Three spins coupled to one boson mode

X and Z are Pauli matrices, a string is a product of them, and a annihilates a boson. Enclose the lowest eigenvalue E₀ of
  (a) H = −Z₁Z₃ − Z₂Z₃ − X₁ − 4X₂ − 4X₃ + a†a + (a + a†)(2Z₁ + Z₂)
  (b) H = Z₁Z₃ − 2Z₂Z₃ − 4X₁ − X₂ − 4X₃ + 2a†a + (a + a†)(Z₁ + Z₂)
  (c) H = Z₁Z₃ + Z₂Z₃ − 3X₁ − X₂ − 4X₃ + a†a + (a + a†)(Z₁ + Z₂)
  (d) H = −Z₁Z₃ + Z₂Z₃ − 2X₁ − X₂ − 4X₃ + 2a†a + (a + a†)(Z₁ + 2Z₂)

Bounds are rounded outwards (lower ones down, upper ones up). Percentages come from the rounded numbers as printed.

(a) A mode of frequency ω that couples to a spin operator Q has ωa†a + (a + a†)Q = ω(a + Q/ω)†(a + Q/ω) − Q²/ω. The first term is nonnegative, and is dropped. Here Q²/ω is
  (2Z₁ + Z₂)²/1 = 5 + 4Z₁Z₂, for a
so H ≥ −5 + K, with K = −Z₁Z₃ − Z₂Z₃ − X₁ − 4X₂ − 4X₃ − 4Z₁Z₂. On any set of mutually anticommuting strings P, Σ⟨P⟩² ≤ 1, because the operator Σ⟨P⟩P has the mean Σ⟨P⟩² and squares to that same number. These inequalities can be added with weights. The weighted sets
  2 × {X₁, Z₁Z₂}
  7 × {X₂, Z₁Z₂}
  3 × {Z₁Z₃, X₃}
  3 × {Z₂Z₃, X₃}
add up to 3⟨Z₁Z₃⟩² + 3⟨Z₂Z₃⟩² + 2⟨X₁⟩² + 7⟨X₂⟩² + 6⟨X₃⟩² + 9⟨Z₁Z₂⟩² ≤ 15. By Cauchy–Schwarz, with each squared coupling divided by its coefficient in that sum,
  ⟨K⟩² ≤ 15·(1/3 + 1/3 + 1/2 + 16/7 + 16/6 + 16/9) = 4975/42,
so E₀ ≥ −15.8836.

For an upper bound, give the spins (⟨Z⟩, ⟨X⟩) = (1, 0), (0.8, 0.6), (0.28, 0.96), so that ⟨Q⟩ is 2.8 for a. A coherent state with a = −⟨Q⟩/ω adds −⟨Q⟩²/ω, and ⟨H⟩ = −0.28 − 0.8·0.28 − 4·0.6 − 4·0.96 − 7.84 = −14.584.

Hence −15.8836 ≤ E₀ ≤ −14.584, a gap of 8.9% of the trial energy's depth below the mean over all spin states with no bosons (at 0). Numerically (uncertified) E₀ ≈ −14.7163, so the lower bound has 90% of the slack.

(b) Here Q²/ω is
  (Z₁ + Z₂)²/2 = 1 + Z₁Z₂, for a
so H ≥ −1 + K, with K = Z₁Z₃ − 2Z₂Z₃ − 4X₁ − X₂ − 4X₃ − Z₁Z₂. The weighted sets
  5 × {X₁, Z₁Z₂}
  3 × {Z₁Z₃, X₁}
  1 × {Z₁Z₃, X₃}
  2 × {Z₂Z₃, X₂}
  7 × {Z₂Z₃, X₃}
add up to 4⟨Z₁Z₃⟩² + 9⟨Z₂Z₃⟩² + 8⟨X₁⟩² + 2⟨X₂⟩² + 8⟨X₃⟩² + 5⟨Z₁Z₂⟩² ≤ 18. By Cauchy–Schwarz,
  ⟨K⟩² ≤ 18·(1/4 + 4/9 + 16/8 + 1/2 + 16/8 + 1/5) = 971/10,
so E₀ ≥ −10.8540.

For an upper bound, give the spins (⟨Z⟩, ⟨X⟩) = (0.28, 0.96), (0.8, 0.6), (0.28, 0.96), so that ⟨Q⟩ is 1.08 for a. Then ⟨H⟩ = 0.28·0.28 − 2·0.8·0.28 − 4·0.96 − 0.6 − 4·0.96 − 0.5·1.1664 = −9.2328.

Hence −10.8540 ≤ E₀ ≤ −9.2328, a gap of 18% of the trial energy's depth below the mean over all spin states with no bosons (at 0). Numerically E₀ ≈ −9.8393, so the lower bound has 63% of the slack.

(c) Here Q²/ω is
  (Z₁ + Z₂)²/1 = 2 + 2Z₁Z₂, for a
so H ≥ −2 + K, with K = Z₁Z₃ + Z₂Z₃ − 3X₁ − X₂ − 4X₃ − 2Z₁Z₂. The weighted sets
  3 × {X₁, Z₁Z₂}
  1 × {X₂, Z₁Z₂}
  2 × {Z₁Z₃, X₃}
  2 × {Z₂Z₃, X₃}
add up to 2⟨Z₁Z₃⟩² + 2⟨Z₂Z₃⟩² + 3⟨X₁⟩² + ⟨X₂⟩² + 4⟨X₃⟩² + 4⟨Z₁Z₂⟩² ≤ 8. By Cauchy–Schwarz,
  ⟨K⟩² ≤ 8·(1/2 + 1/2 + 9/3 + 1 + 16/4 + 4/4) = 80,
so E₀ ≥ −2 − 4√5 ≥ −10.9443.

For an upper bound, give the spins (⟨Z⟩, ⟨X⟩) = (−0.8, 0.6), (−0.96, 0.28), (0.28, 0.96), so that ⟨Q⟩ is −1.76 for a. Then ⟨H⟩ = (−0.8)·0.28 + (−0.96)·0.28 − 3·0.6 − 0.28 − 4·0.96 − 3.0976 = −9.5104.

Hence −10.9443 ≤ E₀ ≤ −9.5104, a gap of 15% of the trial energy's depth below the mean over all spin states with no bosons (at 0). Numerically E₀ ≈ −9.6319, so the lower bound has 92% of the slack.

(d) Here Q²/ω is
  (Z₁ + 2Z₂)²/2 = 5/2 + 2Z₁Z₂, for a
so H ≥ −5/2 + K, with K = −Z₁Z₃ + Z₂Z₃ − 2X₁ − X₂ − 4X₃ − 2Z₁Z₂. The weighted sets
  2 × {X₁, Z₁Z₂}
  1 × {X₂, Z₁Z₂}
  2 × {Z₁Z₃, X₃}
  2 × {Z₂Z₃, X₃}
add up to 2⟨Z₁Z₃⟩² + 2⟨Z₂Z₃⟩² + 2⟨X₁⟩² + ⟨X₂⟩² + 4⟨X₃⟩² + 3⟨Z₁Z₂⟩² ≤ 7. By Cauchy–Schwarz,
  ⟨K⟩² ≤ 7·(1/2 + 1/2 + 4/2 + 1 + 16/4 + 4/3) = 196/3,
so E₀ ≥ −5/2 − 14√3/3 ≥ −10.5830.

For an upper bound, give the spins (⟨Z⟩, ⟨X⟩) = (0.8, 0.6), (0.96, 0.28), (0, 1), so that ⟨Q⟩ is 2.72 for a. Then ⟨H⟩ = −2·0.6 − 0.28 − 4 − 0.5·7.3984 = −9.1792.

Hence −10.5830 ≤ E₀ ≤ −9.1792, a gap of 15% of the trial energy's depth below the mean over all spin states with no bosons (at 0). Numerically E₀ ≈ −9.3434, so the lower bound has 88% of the slack.